Casimir bounds for spins 5/2 on a supertetrahedron

All 10 sites have spin s = 5/2. H = Σ J Sᵢ·Sⱼ over 24 bonds:
J = 2 on 5–6, 5–7, 5–8, 5–9, 6–7, 6–8, 6–10, 7–9, 7–10, 8–9, 8–10, 9–10
J = −1 on 1–5, 1–6, 1–7, 2–5, 2–8, 2–9, 3–6, 3–8, 3–10, 4–7, 4–9, 4–10
Bound E₀, the lowest of its 6.0×10⁷ energies, by splitting H into solvable pieces.

Bounds are rounded outwards (lower ones down, upper ones up). Gaps, the slack and its shares come from the printed numbers.

If H is a sum of pieces, E₀ is at least the sum of their lowest eigenvalues. S(A) sums the spins on the sites A, so S(A)² = Σ s(s+1) + 2Σ Sᵢ·Sⱼ. Two such spins of sizes a and b, coupled to c (written a ⊗ b → c), have S(A)·S(B) = [c(c+1) − a(a+1) − b(b+1)]/2. Images are under the 24 symmetries generated by (3 4)(6 7)(8 9), (2 3)(5 6)(9 10) and (1 2)(6 8)(7 9).

Minimizing each bond, E₀ ≥ −12×(5/2)×(5/2) − 12×2×(5/2)×(5/2 + 1) = −285. That would need S₅·S(6,7,8,9) = −4×8.75 = −35, below its minimum −27.5.

A star is a site with some of its neighbours. A linear program shares the couplings among stars:
  S₅·S(6,7,8,9) ≥ −(5/2)×(10 + 1) = −27.5 [6 images]
  −S₁·S₅ ≥ −(5/2)×(5/2) = −6.25; likewise S₁·S₆, S₁·S₇, S₂·S₅, S₂·S₈, S₂·S₉, S₃·S₆, S₃·S₈, S₃·S₁₀, S₄·S₇, S₄·S₉ and S₄·S₁₀
Pairs in several pieces get their full J: 2×1 = 2 on 5–6 (and pairs equivalent by symmetry). So E₀ ≥ −6×27.5 − 12×6.25 = −240. No weights do better: ⟨Sᵢ·Sⱼ⟩ = 6.25 on 1–5, 1–6, 1–7, 2–5, 2–8, 2–9, 3–6, 3–8, 3–10, 4–7, 4–9, 4–10; −6.875 on 5–6, 5–7, 5–8, 5–9, 6–7, 6–8, 6–10, 7–9, 7–10, 8–9, 8–10, 9–10 obeys all such inequalities at this energy. But it makes S(5,6,7)² = 26.25 + 2×(−3×6.875) = −15, below its minimum 0.75.

Adding triangles and tetrahedra:
  S(5,6,8)² ≥ (1/2)×(3/2) = 0.75; likewise S(5,7,9)², S(6,7,10)² and S(8,9,10)²
  −S₁·S₅ ≥ −(5/2)×(5/2) = −6.25; likewise S₁·S₆, S₁·S₇, S₂·S₅, S₂·S₈, S₂·S₉, S₃·S₆, S₃·S₈, S₃·S₁₀, S₄·S₇, S₄·S₉ and S₄·S₁₀
Subtract the squares' s(s+1) terms, 12×8.75 = 105. So E₀ ≥ 4×0.75 − 12×6.25 − 105 = −177. Bicliques such as S(5,10)·S(6,7,8,9) gain nothing.

S(A)², S(B)² and S(A)·S(B) commute, so mixed pieces are solvable too, bonded or not:
  0.2 S₅·S(6,7,8,9) + 0.05 S(6,7,8,9)² is least at 5/2 ⊗ 5 → 5/2: 0.2×(−15) + 0.05×30 = −1.5 [6 images]
  −S₁·S(5,6,7) + 0.7 S(5,6,7)² is least at 5/2 ⊗ 3/2 → 4: −3.75 + 0.7×3.75 = −1.125 [4 images]
  −0.4 S₅·S₁₀ ≥ −0.4×(5/2)×(5/2) = −2.5; likewise S₆·S₉ and S₇·S₈
Pairs in several pieces get their full J: 1.4 + 2×0.2 + 2×0.1 = 2 on 5–6; 4×0.1 − 0.4 = 0 on 5–10 (and pairs equivalent by symmetry). Subtract the squares' s(s+1) terms, 9.6×8.75 = 84. So E₀ ≥ −6×1.5 − 4×1.125 − 3×2.5 − 84 = −105.

Any state's mean energy bounds E₀ from above. A collinear state with 7, 8 down frustrates 1–7, 2–8, 3–8, 4–7, 5–6, 5–9, 6–10, 9–10 and gives −8×12.5 − 8×6.25 + 4×6.25 + 4×12.5 = −75. In a coupled state Sᵢ acts as gᵢS(A) (projection theorem), with g = 1 at first. Joining A to B adds the energy K times the product S(A)·S(B), where K = Σ J gᵢgⱼ over the bonds between them:
  Align S(1,2,3,4) to 10: g = 1/4.
  Align S(5,10) to 5: g = 1/2.
  Align S(6,9) to 5: g = 1/2.
  Align S(7,8) to 5: g = 1/2.
  S(5,10) with S(7,8), 5 ⊗ 5 → 7: product (56 − 30 − 30)/2 = −2, K = 4×2×(1/2)×(1/2) = 2, energy −4; g scales by 1/2 and 1/2.
  S(5,7,8,10) with S(6,9), 7 ⊗ 5 → 2: product (6 − 56 − 30)/2 = −40, K = 8×2×(1/4)×(1/2) = 2, energy −80; g scales by (56 − 40)/6 = 8/3 and −5/3.
  S(1,2,3,4) with S(5…10), 10 ⊗ 2 → 12: product (156 − 110 − 6)/2 = 20, K = −8×1×(1/4)×(2/3) − 4×1×(−5/6)×(1/4) = −0.5, energy −10.
So E₀ ≤ −4 − 80 − 10 = −94, with S = 12.

method | certified E₀ | relative gap to −94.917
24 bonds | ≥ −285.000 | 200%
+ 358 stars | ≥ −240.000 | 153%
+ 24 triangles and tetrahedra | ≥ −177.000 | 86%
+ 66 bicliques | ≥ −177.000 | 86%
13 pieces as above | ≥ −105.000 | 11%
SDP, ⟨O†O⟩ ≥ 0 for O linear in the spins (5 moments, <0.1 s) | ≥ −113.751 | 20%
SDP, O quadratic (69 moments, <0.1 s) | ≥ −97.871 | 3.1%
collinear | ≤ −75.000 | 21%
coupled | ≤ −94.000 | 0.97%
matrix-product state (80 multiplets kept, S = 12, 5 s) | ≤ −94.917 | 0

Uncertified ⟨Sᵢ·Sⱼ⟩, averaged over images, in the matrix-product state (coupled state in brackets): 1.03 (0.83) on 1–5, −3.44 (−3.50) on 5–6. The last split's slack, −94.917 + 105 = 10.083, divides among its pieces by how far their means in that state (from unrounded correlations) exceed their minima:
piece | mean | minimum | share with images
−S₁·S(5,6,7) + 0.7 S(5,6,7)² | 0.84 | −1.125 | 78%
0.2 S₅·S(6,7,8,9) + 0.05 S(6,7,8,9)² | −1.16 | −1.5 | 20%
−0.4 S₅·S₁₀ | −2.445 | −2.5 | 2%